Cutting planes from counting electrons and coupling spins: two Be–Be σ bonds and one empty orbital of Be₅ as a flat ring with equal angles and spacing 2.45 Å

Be₅, as a flat ring with equal angles and spacing 2.45 Å. We keep 4 electrons in 5 delocalized RHF/6-31G orbitals, named by their main parts, and freeze the other 16. Filled in the mean field: 1 = σ(Be2–Be3) + σ(Be3–Be4), 2 = σ(Be2–Be3) − σ(Be3–Be4). Empty: 3 = p(Be3), 4 = σ*(Be2–Be3) − σ*(Be3–Be4), 5 = σ*(Be2–Be3) + σ*(Be3–Be4).

H = Σ h_pq E_pq + ½ Σ (pq|rs)(E_pq E_rs − δ_qr E_ps), where E_pq = a_p†a_q + b_p†b_q, and a and b annihilate up and down electrons. Our bounds are for this finite model, defined by these rounded integrals, with h_pq = h_qp, (pq|rs) = (qp|rs) = (rs|pq) and all others zero. All energies are in millihartree.
h11 = −1175, h22 = −1024, h33 = −952, h44 = −785, h55 = −753, h14 = 86, h25 = 65
(11|11) = 319, (11|22) = 285, (11|33) = 316, (11|44) = 296, (11|55) = 309, (22|22) = 281, (22|33) = 261, (22|44) = 279, (22|55) = 288, (33|33) = 378, (33|44) = 283, (33|55) = 310, (44|44) = 298, (44|55) = 295, (55|55) = 333
(12|12) = 81, (13|13) = 52, (14|14) = 52, (15|15) = 32, (23|23) = 9, (24|24) = 49, (25|25) = 52, (34|34) = 34, (35|35) = 13, (45|45) = 71
(11|14) = −37, (11|25) = −31, (22|14) = −3, (22|25) = −7, (33|14) = −73, (33|25) = −60, (44|14) = −14, (44|25) = −4, (55|14) = −33, (55|25) = −40
(12|15) = −4, (12|24) = 43, (12|45) = 70, (13|34) = −40, (14|25) = 45, (15|24) = 25, (15|45) = 2, (23|35) = −10, (24|45) = 44

How far can a lower bound on the energy E of the lowest singlet be raised by linear inequalities that can be derived by hand, with no new matrix conditions? The variational 2-RDM (two-electron reduced density matrix) lower bound, or bootstrap, is a semidefinite program. Its unknowns are the one- and two-body moments (expectation values), and it minimizes ⟨H⟩ under conditions that the true state meets. The moments that it finds, the minimizer, need not be those of any state. They can be taken real, and averaged over spin rotations and the changes of orbitals' signs that leave H unchanged. We start with the sum rules ⟨N⟩ = 4, ⟨E_pq N⟩ = 4⟨E_pq⟩ and ⟨S²⟩ = 0, and with ⟨O†O⟩ ≥ 0 for every O that removes two electrons (the P condition), adds two (Q) or moves one (G). At each step we try several further conditions, and keep the cheapest that gains at least two thirds as much as the best.

For orbital 1, say, α1 = a1†a1, β1 = b1†b1, α1′ = 1 − α1, n1 = E11, m1 = 2 − n1, S1 is its spin, and z1, s1 and d1 project on zero, single and double occupation. A configuration lists the number of electrons in each orbital. The upper bound comes from a truncated configuration-interaction (CI) trial state, here CI in the configurations 22000, 11011, 02200, 20020, 20002, 02020, 02002, 10210, 00022, 01201, 00220 and 12010, at −2845.062. Its main configurations, with their weights rounded down, are 22000 96.3%, 11011 1.1%, 02200 0.79%, 20020 0.77%, 20002 0.36%, 02020 0.30%. We build several such states with the help of full CI, which is affordable here, and pick one with a small error. Full CI also guides the search, by showing how much is left to gain. Numbers are computed in floating point unless they are called proved. Proved bounds are rounded outwards. Unproved energies and gains can be off by 1 in their last digit, as we round them so that they add up. Working uses the printed numbers, an expectation value given without working uses the unrounded moments, and a 0 may be a small number rounded.

Step 1. P, Q and G give −2846.884, which leaves a gap of 1.822. We show a few of the moments, rounded, in units of 10⁻⁴. We mostly pick ones that differ a lot from the trial state's, or that a test below depends on.
moment | meaning | trial state | minimizer
z1 | orbital 1 empty | 128 | 178
m2n3 | holes in orbital 2 times electrons in p(Be3) | 14 | 290
n3n4 | electrons in p(Be3) times electrons in orbital 4 | 7 | 231
S1·S4 | spin correlation of orbital 1 and orbital 4 | −41 | −45
S1·S5 | spin correlation of orbital 1 and orbital 5 | 26 | 38
E31² | a pair from orbital 1 to p(Be3) | −1763 | −2021
E42² | a pair from orbital 2 to orbital 4 | −1760 | −2049
Against the trial state, the minimizer changes the terms of H that move no electrons by +2.21. Among the others, it saves most on moving a pair from orbital 2 to orbital 4 (−1.42), then a pair from orbital 1 to p(Be3) (−1.34), then a pair from orbital 1 to orbital 5 (−0.76).
With K = n3 + n4 + n5 electrons excited, ⟨K(K − 1)⟩/⟨K⟩ would be 1 for double excitations alone. It is 1.04 in the trial state and 1.77 in the minimizer, whose excitations come in larger bunches.

To find the numbered tests, we scan thousands of simple inequalities at the minimizer, and pick a few that it breaks, favouring short ones with a large estimated gain.

(1) X = β1′ + α4 − α1′ takes integer values, so X(X − 1) ≥ 0.
⟨½X(X − 1)⟩ = ⟨α1′ − α1′β1′ − α1′α4 + β1′α4⟩ = 196 − 178 − 123 + 93 = −12, which is impossible. The trial state gives 33. Mixing in 12/45 ≈ 27% of the trial state would repair it, so alone it can close at most that much of the gap.

(2) The spin of orbital 5 can couple to orbital 1 only while that holds one electron, and S1·S5 is −¾ in a singlet and ¼ in a triplet. So S1·S5 ≤ ¼ s1.
⟨¼ s1 − S1·S5⟩ = ¼(36) − 38 = −29, which is impossible. The trial state gives 4.4.

A condition's cost is its number of Lagrange multipliers: one for an equation or inequality, and r(r + 1)/2 for each spin block with r rows, which makes 1000 for P, Q and G. Its gain is the rise in the bound when we add it and solve again.
condition | cost | gain
(1) alone | 1 | 0.063
(2) alone | 1 | 0.244
(1) for every choice of orbitals | 20 | 0.109
(2) for every choice of orbitals | 20 | 0.322
We keep (2) alone, and the gap falls to 1.578.

Step 2.
moment | meaning | trial state | minimizer
d3 | p(Be3) doubly occupied | 83 | 105
m2n3 | holes in orbital 2 times electrons in p(Be3) | 14 | 233
n3n4 | electrons in p(Be3) times electrons in orbital 4 | 7 | 196
S2·S3 | spin correlation of orbital 2 and p(Be3) | 0 | −17
E31² | a pair from orbital 1 to p(Be3) | −1763 | −2003
⟨K(K − 1)⟩/⟨K⟩ is 1.61, against 1.04 in the trial state.

(3) The spin of p(Be3) can't pair fully with orbitals 1 and 2 at once. They have spin j ≤ 1, and its product with a spin ½ is at least −(j + 1)/2. So S3·(S1 + S2) ≥ −s3.
⟨s3 + S1·S3 + S2·S3⟩ = 10 + (−1) + (−17) = −8, which is impossible. The trial state gives 0.

(4) The spin of orbital 2 can couple to p(Be3) only while that holds one electron. So S2·S3 ≥ −¾ s3.
⟨¾ s3 + S2·S3⟩ = ¾(10) + (−17) = −9.5, which is impossible. The trial state gives 0.

(5) W = S2·S3 − S3·S4 vanishes unless p(Be3) has an unpaired electron. If only orbital 2 has one too, W ≥ −¾, and if only 4 has, W ≥ −¼. If both have, W is 0 in the quartet and ±½√3 in the doublets. So, rounding down, W ≥ −⅞ s3.
⟨⅞ s3 + S2·S3 − S3·S4⟩ = ⅞(10) + (−17) − 9 = −17.25, which is impossible. The trial state gives 0.

condition | cost | gain
(3) alone | 1 | 0.054
(4) alone | 1 | 0.056
(5) alone | 1 | 0.086
(1) alone | 1 | 0.000
(4) for every choice of orbitals | 20 | 0.058
(1) for every choice of orbitals | 20 | 0.058
(3) for every choice of orbitals | 30 | 0.106
(5) for every choice of orbitals | 60 | 0.102
The last addition has cut the gain of (1) from 0.063 to 0.000. We keep (5) alone, and the gap falls to 1.492.

Step 3.
moment | meaning | trial state | minimizer
d4 | orbital 4 doubly occupied | 111 | 135
z2 | orbital 2 empty | 119 | 171
m2n3 | holes in orbital 2 times electrons in p(Be3) | 14 | 203
n4n5 | electrons in orbital 4 times electrons in orbital 5 | 125 | 171
E31² | a pair from orbital 1 to p(Be3) | −1763 | −1975
⟨K(K − 1)⟩/⟨K⟩ is 1.60, against 1.04 in the trial state.

(6) The spin of orbital 4 can't pair fully with orbitals 1 and 5 at once. They have spin j ≤ 1. So S4·(S1 + S5) ≥ −s4.
⟨s4 + S1·S4 + S4·S5⟩ = 102 + (−45) + (−64) = −7, which is impossible. The trial state gives 4.4. So alone it can close at most 7/11.4 ≈ 61% of the gap.

(7) W = 3 S2·S5 − 5 S2·S4 vanishes unless orbital 2 has an unpaired electron. If only orbital 5 has one too, W ≥ −9/4, and if only 4 has, W ≥ −5/4. If both have, W is −½ in the quartet and −3 or 4 in the doublets. So W ≥ −3 s2.
⟨3 s2 + 3 S2·S5 − 5 S2·S4⟩ = 3(89) + 3(−63) − 5(32) = −82, which is impossible. The trial state gives 109. So alone it can close at most 82/191 ≈ 43% of the gap.

(8) An orbital that is empty or doubly occupied acts as a spin ½ (Anderson's pseudospin), which adding a pair flips. W = ¼[(n4 − 1)(n5 − 1) + (E45² + E54²)] is a product of the pseudospins of orbitals 4 and 5. It is ¼ or −¾ if neither is singly occupied, and otherwise 0. So W ≤ ¼(1 − s5).
⟨¼(1 − s5) − W⟩ = ⟨¼ n4 + ½ d5 − ¼ n4n5 − ½ E54²⟩ = ¼(373) + ½(55) − ¼(171) − ½(161) = −2.5, which is impossible. The trial state gives 6.6. So alone it can close at most 2.5/9.1 ≈ 27% of the gap.

condition | cost | gain
(6) alone | 1 | 0.009
(7) alone | 1 | 0.022
(8) alone | 1 | 0.004
(8) for every choice of orbitals | 20 | 0.004
(4) for every choice of orbitals | 20 | 0.000
(6) for every choice of orbitals | 30 | 0.020
(3) for every choice of orbitals | 30 | 0.020
(7) for every choice of orbitals | 60 | 0.025
We keep (7) alone, and the gap falls to 1.470.

One more scan finds no promising inequality that differs much from the earlier tests, so we stop.

Erdahl's T1 condition is ⟨O†O + OO†⟩ ≥ 0 for any sum O of products of three annihilators. The three-body terms cancel. T2 is like T1, but for products of a creator followed by two annihilators. T2′ extends T2 by letting each of its two squares add its own single annihilators, on any of the same orbitals, to O.
These three additions cost 3, and close 19% of the gap. Leaving out each addition in turn would lose 0.207, 0.108 and 0.022. For comparison, P, Q and G would leave 0.505 with all of T1 at a cost of 875, or 0.108 with all of T2′ at a cost of 10455. On top of all of T2′, our inequalities would add next to nothing.

For the conditions that we kept, the Lagrange multipliers write H as a constant plus terms with nonnegative expectation values (a sum-of-squares certificate, too long to print). Rounding them and the trial state, checking in exact arithmetic and rounding the result outwards proves −2846.532 ≤ E ≤ −2845.061.
Evaluating the certificate in the trial state shows where the remaining gap is, rounded so as to add up: 0.343 in P, 0.127 in Q, 0.883 in G, 0.062 in (2) and 0.055 in (7). The other condition has under 0.001. Full CI gives −2845.160, so 0.098 of the gap is the trial state's own error.